Hydrogen at the focus of a hard spheroid

Let r₁ and r₂ be the distances from z = −1.5 and z = 1.5 on the axis. An electron is kept to r₁ + r₂ < 15, with ψ = 0 on the boundary and H = −½∇² − 1/r₂, in atomic units. Enclose E, the lowest level with L_z = 2, in the 3D continuum.

Bounds are rounded outwards (lower ones down, upper ones up), as are the least and greatest ratios before they are added. Gaps come from the printed numbers.

Removing the wall gives E ≥ −1/18. The ball of radius 6 about the nucleus fits inside, so a local-energy bound in it gives E ≤ 0.1804. The ball of radius 9 contains the cavity, so a local-energy bound in it gives E ≥ 0.01400.

With ξ, η = (r₁ ± r₂)/3 and ψ = (x + iy)² f(ξ)g(η), 2r₁r₂(H − ε)ψ/ψ = α(ξ) + β(η), where
  αf = (1 − ξ²)f″ − 6ξf′ − (4.5εξ² + 3ξ)f,
  βg = (η² − 1)g″ + 6ηg′ + (4.5εη² − 3η)g.
For positive f and g that vanish at the wall, min α + min β ≥ 0 proves E ≥ ε, and max α + max β ≤ 0 proves E ≤ ε, since (H − ε)ψ/ψ then has one sign (Barta). Put ξ = 1 + 4t in f and η = 1 − 2t in g, with derivatives in t from now on. When a quotient's numerator and denominator are expanded in t^j(1 − t)^(n − j), it is a weighted mean of the ratios of their coefficients.

At ε = 0.076:
  αf = −(½t + t²)f″ − (1.5 + 6t)f′ − (3.342 + 14.736t + 5.472t²)f, and a finite α needs f″(1) = −5f′(1),
  f = (1 − t)(39 − 56t + 28t² − 5t³) = 39 − 95t + 84t² − 33t³ + 5t⁴,
  α = (12.162 − 11.052t − 33.768t² + 90.534t³ − 79.536t⁴ + 27.36t⁵)/(39 − 56t + 28t² − 5t³),
  with ratios 12.162/39 ≈ 0.3118, 49.758/139 ≈ 0.3580, 43.644/194 ≈ 0.2250, 44.538/133 ≈ 0.3349, 16.83/45 ≈ 0.3740, 5.7/6 ≈ 0.9500.
  βg = −(t − t²)g″ − (3 − 6t)g′ − (2.658 − 4.632t − 1.368t²)g,
  g = 16 − 13t + 3t²,
  β = (−3.528 + 6.666t − 4.302t² − 3.888t³ + 4.104t⁴)/(16 − 13t + 3t²),
  with ratios −3.528/16 ≈ −0.2205, −7.446/51 ≈ −0.1460, −5.472/60 ≈ −0.0912, −6.606/31 ≈ −0.2131, −0.948/6 ≈ −0.1580.
Since 0.224 − 0.221 > 0, E ≥ 0.076.

At ε = 0.085:
  αf = −(½t + t²)f″ − (1.5 + 6t)f′ − (3.3825 + 15.06t + 6.12t²)f,
  f = (1 − t)(37 − 48t + 16t² + 3t³ − 2t⁴) = 37 − 85t + 64t² − 13t³ − 5t⁴ + 2t⁵,
  α = (2.3475 − 13.36t + 25.32t² − 2.3475t³ − 36.335t⁴ + 11.76t⁵ + 12.24t⁶)/(37 − 48t + 16t² + 3t³ − 2t⁴),
  with ratios 2.3475/37 ≈ 0.0634, 0.725/174 ≈ 0.0042, −6.2675/331 ≈ −0.0189, 12.2825/327 ≈ 0.0376, 10.155/178 ≈ 0.0571, −19.3875/51 ≈ −0.3801, −0.375/6 ≈ −0.0625.
  βg = −(t − t²)g″ − (3 − 6t)g′ − (2.6175 − 4.47t − 1.53t²)g,
  g = 11 − 9t + 2t²,
  β = (−1.7925 + 2.7275t − 0.635t² − 4.83t³ + 3.06t⁴)/(11 − 9t + 2t²),
  with ratios −1.7925/11 ≈ −0.1630, −4.4425/35 ≈ −0.1269, −3.2075/41 ≈ −0.0782, −5.0875/21 ≈ −0.2423, −1.47/4 ≈ −0.3675.
Since 0.064 − 0.078 < 0, E ≤ 0.085.

Polynomials fitted to flatten α and β do better, and are checked exactly. Numerical solutions guide the fits and each ε. The ranges are taken at ε ≈ E, and gaps are relative to the rise 0.136 above the free level. Degree 2 gave no enclosure.
degree | range of α | range of β | lower | upper | relative gap | seconds
3 | 1.2 | 0.0058 | 0.044 | 0.099 | 0.40 | 0.2
4 | 0.12 | 3.4e-4 | 0.0794 | 0.0860 | 0.049 | 0.2
6 | 3.8e-4 | 6.8e-7 | 0.080651 | 0.080662 | 8.1e-5 | 0.1
8 | 6.6e-6 | 6.4e-10 | 0.08065621 | 0.08065641 | 1.5e-6 | 0.2
11 | 7.2e-10 | 1.2e-14 | 0.080656311437 | 0.080656311460 | 1.7e-10 | 0.1
α and β approach the separation constants 0.1552 and −0.1552 (uncertified).

Varying the wall's ξ:
wall's ξ | lower | upper
3.8 | 0.254316 | 0.254317
5 | 0.080656 | 0.080657
6.6 | −0.001574 | −0.001573
8.2 | −0.032185 | −0.032184